Replacing the long-range repulsion in an acyclic C₇H₉ anion by a short-range lower bound

The neutral parent is C₇H₉, with the SMILES [CH2]C(=C)C(=C)C=C. Its seven carbons, numbered in that order, have one π orbital each, and the six bonds are 1–2–3, 4–5, 6–7, 2–4 and 4–6. The Hamiltonian is H = −t Σ hᵢⱼ + U Σ nᵢ↑nᵢ↓ + Σ Vᵢⱼ(nᵢ − 1)(nⱼ − 1), where hᵢⱼ = Σσ (c†ᵢσ cⱼσ + h.c.) hops along a bond. Here t = 2.4 eV and U = 8 eV. The geometry is idealized as flat, with bonds of 1.4 Å and 120° angles; 1–2–4–5 and 2–4–6–7 are trans. The last sum has each pair of atoms once. At r Å apart, Vᵢⱼ is the screened form U/(2√(1 + 0.6117r²)) rounded to 0.01 eV, which at the shortest distances gives 2.70 eV at 1.40 Å, 1.87 eV at 2.42 Å and 1.66 eV at 2.80 Å.

E₀ is the lowest energy of this finite Pariser–Parr–Pople model with eight π electrons. How much of the repulsion can a short-range model keep, while staying below it as an operator?

Bounds are rounded outwards (lower ones down, upper ones up), and the uniform repulsion W is rounded down. Errors come from the printed numbers.

Up to one-body terms the repulsion is ½Σᵢⱼ Vᵢⱼnᵢnⱼ, with Vᵢᵢ = U. Its rows are:
atom 1: 8.00, 2.70, 1.87, 1.87, 1.31, 1.66, 1.16
atom 2: 2.70, 8.00, 2.70, 2.70, 1.87, 1.87, 1.31
atom 3: 1.87, 2.70, 8.00, 1.87, 1.66, 1.31, 1.02
atom 4: 1.87, 2.70, 1.87, 8.00, 2.70, 2.70, 1.87
atom 5: 1.31, 1.87, 1.66, 2.70, 8.00, 1.87, 1.66
atom 6: 1.66, 1.87, 1.31, 2.70, 1.87, 8.00, 2.70
atom 7: 1.16, 1.31, 1.02, 1.87, 1.66, 2.70, 8.00

Put xᵢ = nᵢ − ρᵢ, with ρ = (1.37, 1.14, 1.38, 1, 1.08, 0.99, 1.04) rounded from the density of H's numerical ground state and adjusted so that Σxᵢ = 0; all eigenvalues below are on such neutral vectors. If V − W is positive semidefinite on them, dropping ½x·(V − W)x can only lower the energy. This is Onsager's argument, and it leaves the repulsion W and a one-body potential. The simpler model's ground state, tried in the full H, also gives an upper bound. A uniform on-site W can be as large as V's least eigenvalue, 4.657 eV, whose charge pattern is (0.20, −0.55, 0.19, 0.63, −0.26, −0.36, 0.14). With W = 4.65 eV, the dropped term's mean in H's numerical ground state is spread over V's eigenvectors as follows.

eigenvalue v | ⟨x²⟩ along it | ½(v − 4.65)⟨x²⟩
4.657 | 0.5779 | 0.002
5.036 | 0.5393 | 0.104
5.604 | 0.4457 | 0.213
6.075 | 0.3409 | 0.243
6.739 | 0.1988 | 0.208
8.352 | 0.0620 | 0.115

A small semidefinite program then chooses, for each of two ranges, a W that is positive semidefinite on neutral vectors and makes that mean nearly least, and V − W ⪰ 0 is checked exactly after rounding. The table has each entry where some W isn't 0.

atom or pair | V | W on-site | W up to one bond
1 | 8.00 | 6.08 | 5.86
2 | 8.00 | 4.18 | 5.14
3 | 8.00 | 5.99 | 5.82
4 | 8.00 | 4.50 | 5.65
5 | 8.00 | 4.91 | 5.85
6 | 8.00 | 4.31 | 5.48
7 | 8.00 | 5.88 | 6.05
1–2 | 2.70 | 0 | 0.34
2–3 | 2.70 | 0 | 0.34
2–4 | 2.70 | 0 | 0.42
4–5 | 2.70 | 0 | 0.59
4–6 | 2.70 | 0 | 0.46
6–7 | 2.70 | 0 | 0.61

Each interacting model's energy is certified by Cholesky factorization in every spin sector, in about 0.1 s. The best determinant found, with Sᶻ = 1, gives −3.623 eV, which is 1.269 eV above the last row's upper bound. Errors are measured from that bound, as shares of this correlation energy.

W | largest eigenvalue of V − W | dropped term's mean in H's state | Σ⟨nᵢ↑nᵢ↓⟩ in the simpler model | E₀ ≥ | E₀ ≤ | lower bound's error
none (Hartree) | 8.35 | 5.917 | 2.73 | −14.186 | 3.979 | 732%
uniform on-site | 3.70 | 0.885 | 1.71 | −6.042 | −4.364 | 91%
on-site | 3.19 | 0.471 | 1.67 | −5.543 | −4.431 | 51%
up to one bond | 2.11 | 0.227 | 1.75 | −5.126 | −4.886 | 18%
all of V | 0.00 | 0.000 | 1.74 | −4.893 | −4.892 | –

A lower bound loses the dropped mean plus whatever the simpler model gains by relaxing: in the row “on-site”, 0.471 + 0.180 = 0.651 eV. Cutting V off in the fluctuations x, while keeping the one-body potential, isn't safe. Taking U alone or U and the bonds' Vᵢⱼ as W leaves least eigenvalues of −3.34 and −3.26 eV in V − W, and gives energies of about −2.409 and −4.680 eV, both above E₀. The uniform model's lowest state is a triplet, while the full model's is a singlet.